Choosing moments to bound the energy of a 15-site piece of the square lattice in the Hubbard model

The sites, with one orbital each, lie on a square grid:

 1   2       3   4
 5   6   7   8   9
    10  11  12
13  14  15

The 19 nearest-neighbour bonds are 1–2, 3–4, 5–6–7–8–9, 10–11–12, 13–14–15, 1–5, 2–6, 3–8, 4–9, 6–10, 7–11, 8–12, 10–14 and 11–15. The Hamiltonian is H = −t Σ hᵢⱼ + U Σ nᵢ↑nᵢ↓, where hᵢⱼ = Σσ (c†ᵢσ cⱼσ + h.c.) hops along a bond. Here t = 1 and U = 8, so energies are in units of t.

E₀ is the lowest energy of this finite lattice model with 14 electrons. Which of 11 families of constraints raise a lower bound on it most?

Bounds are rounded outwards (lower ones down, upper ones up). Unless stated otherwise, gaps and percentages come from the printed numbers.

The one-electron levels are ±2.894, ±2.175, ±1.922, ±1.276, ±0.639, ±0.405 and 0 (three times), so 14 free electrons leave an open shell, with two in the three orbitals at 0, at a total of −18.62. With the interaction, the best determinant found, with Sᶻ = 1, gives E₀ ≤ −5.652, and a matrix-product state of bond dimension 200 gives E₀ ≤ −7.167. Their difference, 1.515, serves as the correlation energy.

A ground state makes the matrix ⟨A†B⟩ positive semidefinite for A, B in any list of operators, and has ⟨A†(Σnᵢ − 14)⟩ = 0, so the least ⟨H⟩ under these conditions is a lower bound. The first list has 1, cᵢσ, nᵢ, nᵢ↑nᵢ↓, cᵢ↑cᵢ↓, the spins Sᵢ and their adjoints. Averaging over spin rotations and the four permutations of the sites that preserve H leaves 584 unknown moments, and the bound is −18.623, which up to rounding is no better than dropping the interaction. No state has the optimal moments found. They make site 14 empty, single and double with probabilities p₀ = 0.000, p₁ = 1.000 and p₂ = 0.000, for which Cauchy–Schwarz limits √(⟨h₁₀,₁₄⟩² + ⟨h₁₃,₁₄⟩² + ⟨h₁₄,₁₅⟩²) to √(8p₁)(√p₀ + √p₂) = 0.00, yet they have √(0.753² + 1.626² + 0.832²) = 1.98.

At site 7 the equations of motion are
  [c₇↑, H] = −c₆↑ − c₈↑ − c₁₁↑ + 8n₇↓c₇↑,
  [n₇↓c₇↑, H] = 8n₇↓c₇↑ − (n₇↓c₆↑ − S⁻₇c₆↓ + c†₆↓c₇↑c₇↓) − (n₇↓c₈↑ − S⁻₇c₈↓ + c†₈↓c₇↑c₇↓) − (n₇↓c₁₁↑ − S⁻₇c₁₁↓ + c†₁₁↓c₇↑c₇↓).
They suggest some of these 11 candidates, each taken together with adjoints, spin-rotated images and i ↔ j:
- Hubbard operators: nᵢ↓cᵢ↑ on the 15 sites
- hops: Σσ c†ᵢσ cⱼσ on the 19 bonds
- spin-flip hops: c†ᵢ↑cⱼ↓ on the 19 bonds
- spin-dressed electrons: Sᶻᵢcⱼ↑ + S⁻ᵢcⱼ↓ on the 19 bonds
- charge-dressed electrons: nᵢcⱼ↑ on the 19 bonds
- spin twists: Sᵢ×Sⱼ on the 19 bonds
- distant spin dressings: Sᶻᵢcₖ↑ + S⁻ᵢcₖ↓ on the 25 pairs i, k two bonds apart
- distant charge dressings: nᵢcₖ↑ on the 25 pairs i, k two bonds apart
- two-site density matrices: ρ ⪰ 0 on the 19 bonds
- three-site density matrices: ρ ⪰ 0 on the 35 connected triples
- stationarity conditions: ⟨[H, A†B]⟩ = 0, true of any eigenstate, for A and B of the form cᵢ↑ or nᵢ↓cᵢ↑

Each round tries every candidate left. The table gives the share of the remaining gap that it closes, and the best is kept. A row ends when its family is kept, and too large means over 3500 moments. Nothing tried in round 4 reaches 2%, so we stop there. Figures for sets whose bounds aren't printed use unrounded values.

candidate | round 1 | round 2 | round 3 | round 4
Hubbard operators | 75%
hops | 29% | 0% | <0.1% | too large
spin-flip hops | 1% | 0% | 4% | too large
spin-dressed electrons | 0% | 45%
charge-dressed electrons | 48% | 8% | too large | too large
spin twists | 0% | 0% | 7% | too large
distant spin dressings | 0% | 37% | too large | too large
distant charge dressings | 0% | 8% | too large | too large
two-site density matrices | 33% | 6% | 1% | 0%
three-site density matrices | 64% | 39% | 34%
stationarity conditions | 0% | 0.3% | 1% | too large

round | added | moments | largest block | seconds for the kept set | E₀ ≥ | gap/correlation energy
1 | Hubbard operators | 822 | 26 | 0.3 | −10.036 | 189%
2 | spin-dressed electrons | 1913 | 56 | 3.6 | −8.748 | 104%
3 | three-site density matrices | 3478 | 56 | 20 | −8.217 | 69%

The spin-dressed electrons work together with the Hubbard operators: they raise the bound by under 0.001 in round 1, but by 1.288 in round 2. Once the Hubbard operators are in, the gain from three-site density matrices falls from 7.385 to 1.113. Leaving one family out of the final set multiplies its gap by 2.1 (Hubbard operators), 1.67 (spin-dressed electrons) and 1.51 (three-site density matrices).

Here are some uncertified moments of the optima found, beside the symmetry-averaged trial state's. Spin correlations are left out where the energy needn't fix them yet.

moment | round 1 | round 2 | round 3 | trial state
⟨n₁⟩ | 0.952 | 0.952 | 0.970 | 0.989
⟨n₂⟩ | 0.948 | 0.948 | 0.963 | 0.986
⟨n₃⟩ | 0.937 | 0.948 | 0.966 | 0.967
⟨n₄⟩ | 0.941 | 0.951 | 0.971 | 0.977
⟨n₆⟩ | 0.891 | 0.895 | 0.883 | 0.924
⟨n₇⟩ | 0.929 | 0.917 | 0.881 | 0.894
⟨n₈⟩ | 0.877 | 0.898 | 0.902 | 0.861
⟨n₁↑n₁↓⟩ | 0.031 | 0.031 | 0.031 | 0.033
⟨n₂↑n₂↓⟩ | 0.025 | 0.026 | 0.030 | 0.030
⟨n₃↑n₃↓⟩ | 0.023 | 0.026 | 0.030 | 0.029
⟨n₄↑n₄↓⟩ | 0.029 | 0.030 | 0.031 | 0.030
⟨n₆↑n₆↓⟩ | 0.039 | 0.042 | 0.045 | 0.048
⟨n₇↑n₇↓⟩ | 0.027 | 0.033 | 0.033 | 0.032
⟨n₈↑n₈↓⟩ | 0.038 | 0.042 | 0.046 | 0.041
⟨h₁₂⟩ | 0.779 | 0.713 | 0.652 | 0.612
⟨h₂₆⟩ | 0.684 | 0.607 | 0.587 | 0.515
⟨h₃₄⟩ | 0.790 | 0.710 | 0.647 | 0.605
⟨h₃₈⟩ | 0.692 | 0.613 | 0.592 | 0.578
⟨h₆₇⟩ | 0.665 | 0.664 | 0.694 | 0.566
⟨h₆,₁₀⟩ | 0.682 | 0.666 | 0.699 | 0.581
⟨h₇₈⟩ | 0.659 | 0.640 | 0.671 | 0.566
⟨S₁·S₂⟩ | – | −0.427 | −0.388 | −0.435
⟨S₂·S₆⟩ | – | −0.293 | −0.242 | −0.275
⟨S₃·S₄⟩ | – | −0.428 | −0.391 | −0.427
⟨S₃·S₈⟩ | – | −0.300 | −0.265 | −0.285
⟨S₆·S₇⟩ | – | −0.316 | −0.201 | −0.205
⟨S₆·S₁₀⟩ | – | −0.316 | −0.203 | −0.193

With the multipliers checked in interval arithmetic, the families kept give −8.217 ≤ E₀ ≤ −7.167. For other values of U, here is the bracket with the first list and Hubbard operators, and the share of it that one more family closes. Families that would need 1800 moments or more in the original model are left out.

U | −8 | −2 | 1 | 2 | 4 | 16
E₀ ≤ | −61.504 | −26.812 | −15.688 | −13.506 | −10.253 | −5.041
E₀ ≥ | −63.423 | −27.922 | −16.401 | −14.776 | −12.534 | −7.956
hops | 0% | 0% | 0% | 0% | 0% | 0%
spin-flip hops | 0% | 0% | 0% | 0% | 0% | 0%
spin twists | 0% | 0% | 0% | 0% | 0% | 0%
two-site density matrices | <0.1% | 0% | 0% | 0% | 0.1% | 30%
stationarity conditions | 0.3% | 0.1% | 0.1% | 0.1% | 0.2% | 0.3%